Ising chain of six spins with a staggered mode

With Pauli matrices X, Y, Z, and no cut-off on the quanta, whose energy is the unit,
H = h + a†a + gV(a + a†), g = 0.2,
h = 0.5(X₁ + X₂ + X₃ + X₄ + X₅ + X₆) + 0.5(Z₁Z₂ + Z₂Z₃ + Z₃Z₄ + Z₄Z₅ + Z₅Z₆),
V = Z₁ − Z₂ + Z₃ − Z₄ + Z₅ − Z₆.
Enclose the lowest energy E.

Bounds are rounded outwards (lower ones down, upper ones up). Gaps come from the printed numbers.

h has the lowest level −3.648. With |A|² = A†A, dropping |a + gV|² leaves h − 0.04V² ≥ −4.612, where
V² = 6 − 2(Z₁Z₂ − Z₁Z₃ + Z₁Z₄ − Z₁Z₅ + Z₁Z₆ + Z₂Z₃ − Z₂Z₄ + Z₂Z₅ − Z₂Z₆ + Z₃Z₄ − Z₃Z₅ + Z₃Z₆ + Z₄Z₅ − Z₄Z₆ + Z₅Z₆).
The bound ignores the commutators
C = [h, V] = −i(Y₁ − Y₂ + Y₃ − Y₄ + Y₅ − Y₆),
D = [V, C] = −2(X₁ + X₂ + X₃ + X₄ + X₅ + X₆),
C†C = 6 − 2(Y₁Y₂ − Y₁Y₃ + Y₁Y₄ − Y₁Y₅ + Y₁Y₆ + Y₂Y₃ − Y₂Y₄ + Y₂Y₅ − Y₂Y₆ + Y₃Y₄ − Y₃Y₅ + Y₃Y₆ + Y₄Y₅ − Y₄Y₆ + Y₅Y₆).

Eigenstates have ⟨[H, Va]⟩ = ⟨(C − V)a − gV²⟩ = 0. Adding cg times this and its adjoint turns the square into |a + g(1 − c)V − gcC|², and leaves h − g²[(1 + c²)V² − c(1 − c)D + c²C†C]. Its lowest level, a lower bound on E for any c, is at least −4.608 at c = 0.02, −4.607 at 0.03, −4.604 at 0.05, −4.605 at 0.1 and −4.613 at 0.15 (near the best of eleven values tried, 20 ms in all). For c = 0.05 the operator is
h − 0.0401V² + 0.0019D − 0.0001C†C = −0.2412 + 0.4962(X₁ + X₂ + X₃ + X₄ + X₅ + X₆) + 0.0002(Y₁Y₂ − Y₁Y₃ + Y₁Y₄ − Y₁Y₅ + Y₁Y₆ + Y₂Y₃ − Y₂Y₄ + Y₂Y₅ − Y₂Y₆ + Y₃Y₄ − Y₃Y₅ + Y₃Y₆ + Y₄Y₅ − Y₄Y₆ + Y₅Y₆) + 0.5802(Z₁Z₂ + Z₂Z₃ + Z₃Z₄ + Z₄Z₅ + Z₅Z₆) − 0.0802(Z₁Z₃ − Z₁Z₄ + Z₁Z₅ − Z₁Z₆ + Z₂Z₄ − Z₂Z₅ + Z₂Z₆ + Z₃Z₅ − Z₃Z₆ + Z₄Z₆).

The adiabatic bound works with the coordinate q = (a + a†)/2 instead. The zero-point energy of an oscillator of frequency κ gives a†a ≥ (1 − κ²)q² − (1 − κ)/2, and what is left can be minimized at each q. The lowest level of h + 0.4qV is concave in q, so it lies above its chords, and its slope is at most 2.4 in size. At q = 0, ±0.2, …, ±1.4 it is at least −3.649, −3.898, −4.274, −4.678, −5.098, −5.528, −5.966, −6.41. With κ = 0.2 the worst piece is −3.338 − 2.19q + 0.96q² − 0.4, at q ≈ 1.141, so E ≥ −4.987. A finer and wider grid gives −4.987 at κ = 0.2, and a coherent state at q = 1.1 gives E ≤ −4.536.

Ritz gives −4.129 with 1 quantum, −4.373 with 2, −4.535 with 4 and −4.558052 with 8. From below, E ≥ x if every 64×64 pivot Fₙ = h + n − x − (n + 1)g²VFₙ₊₁⁻¹V is positive, where a completed square shows Fₙ ≥ n/2 for large n. With that and Ritz at 20 quanta, E is in [−4.5581001, −4.5581000] (0.1 s). Relative to the shift from h's level (≈ 0.910) the gaps are 5.9% (square), 5.0% (commutator) and 47% (adiabatic).

uncertified means | h | V² | D | C†C
lowest level at c = 0 | −3.45 | 29.05 | 5.76 | 3.77
at c = 0.05 | −3.44 | 29.20 | 5.70 | 3.82
Ritz state, with ⟨a†a⟩ ≈ 1.1 | −3.37 | 30.28 | 5.10 | 5.19

As g varies, with the lower bounds on the left:
g | square | commutator (c) | adiabatic (κ) | E | coherent state
0.05 | −3.693 | −3.692 (0.15) | −3.784 (0.8) | [−3.685, −3.684] | −3.648
0.1 | −3.842 | −3.836 (0.15) | −4.059 (0.55) | [−3.811, −3.810] | −3.739
0.15 | −4.133 | −4.125 (0.1) | −4.448 (0.35) | [−4.083, −4.082] | −4.037
0.2 | −4.612 | −4.604 (0.05) | −4.987 (0.2) | [−4.559, −4.558] | −4.536
0.3 | −6.190 | −6.183 (0.05) | −6.620 (0.1) | [−6.149, −6.148] | −6.137
0.4 | −8.574 | −8.568 (0.03) | −9.024 (0.05) | [−8.541, −8.540] | −8.532